Bazley's bounds for a two-electron quantum dot, with truncated Coulomb repulsion

Two electrons in ℝ² have H = ½(p₁² + p₂² + r₁² + r₂²) + V in oscillator units, with V = 2/(0.5 + r) at distance r. E is the lowest level with relative angular momentum 1 (a triplet) and an unexcited centre of mass.

Bounds are rounded outwards (lower ones down, upper ones up). Gaps and other percentages come from the printed numbers.

Write the state as f(r) times the free r exp(−r²/4). On f, H = 3 + K + V, and means ⟨…⟩ have the weight r³ exp(−r²/2). Here Krᵏ = k rᵏ − k(k + 2) rᵏ⁻², so Kr² = −8 + 2r² and Kr⁴ = −24r² + 4r⁴. ⟨Krᵏ⟩ = 0 and ⟨r⟩ = μ = (3/2)√(π/2) ≈ 1.879971 give ⟨r²⟩ = 4, ⟨r³⟩ = 5μ, ⟨r⁴⟩ = 24, ⟨r⁵⟩ = 35μ, ⟨r⁶⟩ = 192, ⟨r⁷⟩ = 315μ, ⟨r⁸⟩ = 1920 and ⟨r⁹⟩ = 3465μ.

K has eigenfunctions f₀ = 1, f₁ = 1 − (1/4)r² and f₂ = 1 − (1/2)r² + (1/24)r⁴, at 0, 2 and 4, and ⟨f₁²⟩ = ⟨1 − (1/2)r² + (1/16)r⁴⟩ = 1 − 2 + 3/2 = 1/2 and ⟨f₂²⟩ = ⟨1 − r² + (1/3)r⁴ − (1/24)r⁶ + (1/576)r⁸⟩ = 1 − 4 + 8 − 8 + 10/3 = 1/3. If P projects on the first n, Schwarz's inequality gives Bazley's V ≥ P(PV⁻¹P)⁻¹P. K plus this smaller operator is an n × n matrix with all other levels untouched, so its levels are lower bounds. V⁻¹ = (0.5 + r)/2 needs
⟨f₀|0.5 + r|f₀⟩ = ⟨1/2 + r⟩ = 1/2 + μ
⟨f₀|0.5 + r|f₁⟩ = ⟨1/2 + r − (1/8)r² − (1/4)r³⟩ = 1/2 + μ − 1/2 − (5/4)μ = −(1/4)μ
⟨f₁|0.5 + r|f₁⟩ = ⟨1/2 + r − (1/4)r² − (1/2)r³ + (1/32)r⁴ + (1/16)r⁵⟩ = 1/4 + (11/16)μ
⟨f₀|0.5 + r|f₂⟩ = ⟨1/2 + r − (1/4)r² − (1/2)r³ + (1/48)r⁴ + (1/24)r⁵⟩ = −(1/24)μ
⟨f₁|0.5 + r|f₂⟩ = ⟨1/2 + r − (3/8)r² − (3/4)r³ + (1/12)r⁴ + (1/6)r⁵ − (1/192)r⁶ − (1/96)r⁷⟩ = −(19/96)μ
⟨f₂|0.5 + r|f₂⟩ = ⟨1/2 + r − (1/2)r² − r³ + (1/6)r⁴ + (1/3)r⁵ − (1/48)r⁶ − (1/24)r⁷ + (1/1152)r⁸ + (1/576)r⁹⟩ = 1/6 + (107/192)μ.
Normalized, V⁻¹ ≈ [[1.190, −0.3323, −0.06784], [−0.3323, 1.542, −0.4557], [−0.06784, −0.4557, 1.822]], which is inverted before rounding.
n = 1 gives the level 2/(1/2 + μ) ≈ 0.840 < 2, so E − 3 ≥ 0.840.
For n = 2, inverting and adding K gives [[0.8941, 0.1926], [0.1926, 2.6898]], with lowest eigenvalue 1.79195 − √(0.89785² + 0.1926²) ≈ 0.874 < 4, so E − 3 ≥ 0.873.
For n = 3, inverting and adding K gives [[0.907, 0.222, 0.089], [0.222, 2.754, 0.197], [0.089, 0.197, 4.602]], with lowest eigenvalue 0.880 < 6, so E − 3 ≥ 0.879.

Rayleigh–Ritz in the same functions gives upper bounds. Here are the bounds on E − 3, with gaps relative to V's shift of this level, about 0.885.
n | lower | upper | gap
1 | 0.840 | 0.919 | 8.9%
2 | 0.873 | 0.888 | 1.7%
4 | 0.8821 | 0.8853 | 0.36%
8 | 0.88430 | 0.88495 | 0.073%
16 | 0.88478 | 0.88491 | 0.015%
32 | 0.884882 | 0.884904 | 0.0025%
The last step divides the gap by 0.015/0.0025 ≈ 6.0, and 94% of the rest is the lower bound's, measured from the middle of the final enclosure. Inner projections and Rayleigh–Ritz on 12 powers of r, odd ones included (60 ms), give 0.884902614 ≤ E − 3 ≤ 0.884902709. Altogether 3.884902614 ≤ E ≤ 3.884902709.